Lower bounds from spin-reflection positivity for an acyclic C₁₂H₁₄ non-Kekulé diradical in the Hubbard model

The molecule is C₁₂H₁₄, with the SMILES [CH2]C=C(C=C)C=CC(=C)C([CH2])=C. Its 12 carbons, numbered in that order, have one π orbital each, and the 11 bonds are 1–2–3–4–5, 6–7–8–9, 10–11, 3–6, 8–10 and 10–12. The Hamiltonian is H = −t Σ hᵢⱼ + U Σ nᵢ↑nᵢ↓, where hᵢⱼ = Σσ (c†ᵢσ cⱼσ + h.c.) hops along a bond. Here t = 1 and U = 2, so energies are in units of t.

E(M) is the lowest energy of this finite lattice model with 12 π electrons and Sᶻ = M, that is, with total spin at least M. We certify these energies and the spin gap.

Bounds are rounded outwards (lower ones down, upper ones up), unless marked ≈. Differences and percentages come from the printed numbers, and errors marked < are rounded up.

Atoms 1, 3, 5, 7, 9 and 10 form one sublattice, against six in the other, and we start from half the difference, M = 0. Exchange particles and holes for the down spins, with a sign on one sublattice. A state becomes a 924×924 matrix W, indexed by the occupations a of six up electrons and b of six down holes. H acts as L(W) = TW + WT + D∘W, where T is the spinless hopping, ∘ multiplies entries, and D(a, b) = 12 − 2a·b. The cross term is minus a Gram matrix.

Replacing a Hermitian W by |W| can't raise that term and changes no other, so some lowest state has W₀ ⪰ 0 (Lieb). If W ≻ 0 and L(W) ⪰ eW, then E(0) tr(W₀W) = tr(W₀L(W)) ≥ e tr(W₀W). This matrix form of Barta's bound needs only 924×924 factorizations for 853,776 amplitudes. The Hückel levels are ±2.136, ±1.902, ±1.176, ±1, ±0.662 and 0 (twice). W = 1 has L(W) = 2T, so the lowest six give e ≈ 2×(−6.876) = −13.752. The best determinant found gives −8.38787 and a converged Lanczos vector −9.11186. Errors below are measured from the latter, as shares of the correlation energy between the two, 0.72399.

The matrix exp(−βT) is a projected spin-density-wave state, and multiplying its entries by exp(−gD), a Gutzwiller factor, keeps it positive. With tr W² = 1 and δ = 10⁻⁷ added to the diagonal, the largest e and the Rayleigh quotient bracket E(0) (a dash is below −100):

β | g = 0 | g = 0.05 | g = 0.1 | g = 0.2 | g = 0.3
0.3 | [−11.0, −5.5] | [−11.2, −5.2] | [−11.4, −4.8] | [−11.7, −4.1] | [−12.0, −3.5]
0.5 | [−10.03, −7.3] | [−10.3, −7.1] | [−10.5, −6.7] | [−10.8, −6.0] | [−11.2, −5.3]
0.7 | [−21, −8.15] | [−9.97, −8.0] | [−9.86, −7.8] | [−10.3, −7.3] | [−10.7, −6.5]
1.5 | [–, −8.49] | [−42, −8.75] | [−20, −8.90] | [−9.52, −8.90] | [−9.81, −8.53]
3 | [–, −8.21] | [−61, −8.57] | [−31, −8.82] | [−17.9, −9.019] | [−15.3, −8.82]
10 | [–, −8.1] | [–, −8.46] | [−78, −8.73] | [−65, −8.96] | [−71, −8.80]

The best lower bound here, at β = 1.5 and g = 0.2, errs by 56%, and the best upper bound, at β = 3 and g = 0.2, by 13%. The latter state's own lower bound is worse than that of W = 1. Lanczos vectors grown from W = 1 needn't be positive, so δ is tuned for their lower bounds.

steps | least eigenvalue of W | δ | E(0) ≥ | error | E(0) ≤ | error
4 | −0.03 | 0.1 | −11.25 | 295% | −7.314 | 248%
8 | −0.007 | 0.1 | −9.95 | 116% | −8.922 | 26%
12 | −0.007 | 0.1 | −10.84 | 239% | −9.094 | 2.5%
16 | −6×10⁻⁴ | 0.01 | −10.36 | 172% | −9.1104 | 0.20%
24 | −10⁻⁵ | 10⁻⁴ | −9.26 | 20% | −9.11186 | <0.002%
32 | −5×10⁻⁷ | 3×10⁻⁵ | −9.157 | 6.2% | −9.11186 | <0.002%

After 78 Lanczos steps, W's eigenvalues begin 0.627, 0.627, 0.158, 0.158 and 0.130, and 14 of the 924 are below 10⁻⁷. With δ = 10⁻⁹ it proves −9.11187 ≤ E(0) ≤ −9.11186, in 13 s. Other sectors go the same way.

M | size of W | free electrons | E(M) ≥ | E(M) ≤ | E(M) − E(M − 1)
0 | 924 | −13.752 | −9.1119 | −9.1118 | –
1 | 792 | −13.752 | −9.0874 | −9.0873 | [0.0244, 0.0246]
2 | 495 | −12.428 | −8.2237 | −8.2236 | [0.8636, 0.8638]
3 | 220 | −10.428 | −6.9492 | −6.9491 | [1.2744, 1.2746]
4 | 66 | −8.076 | −5.4390 | −5.4389 | [1.5101, 1.5103]
5 | 12 | −4.272 | −2.8130 | −2.8129 | [2.6259, 2.6261]
6 | 1 | 0.000 | 0.0000 | 0.0000 | [2.8129, 2.8130]

So the ground state is a singlet, and the lowest state of higher spin is 0.0244 to 0.0246 above it, against 0.000 for free electrons.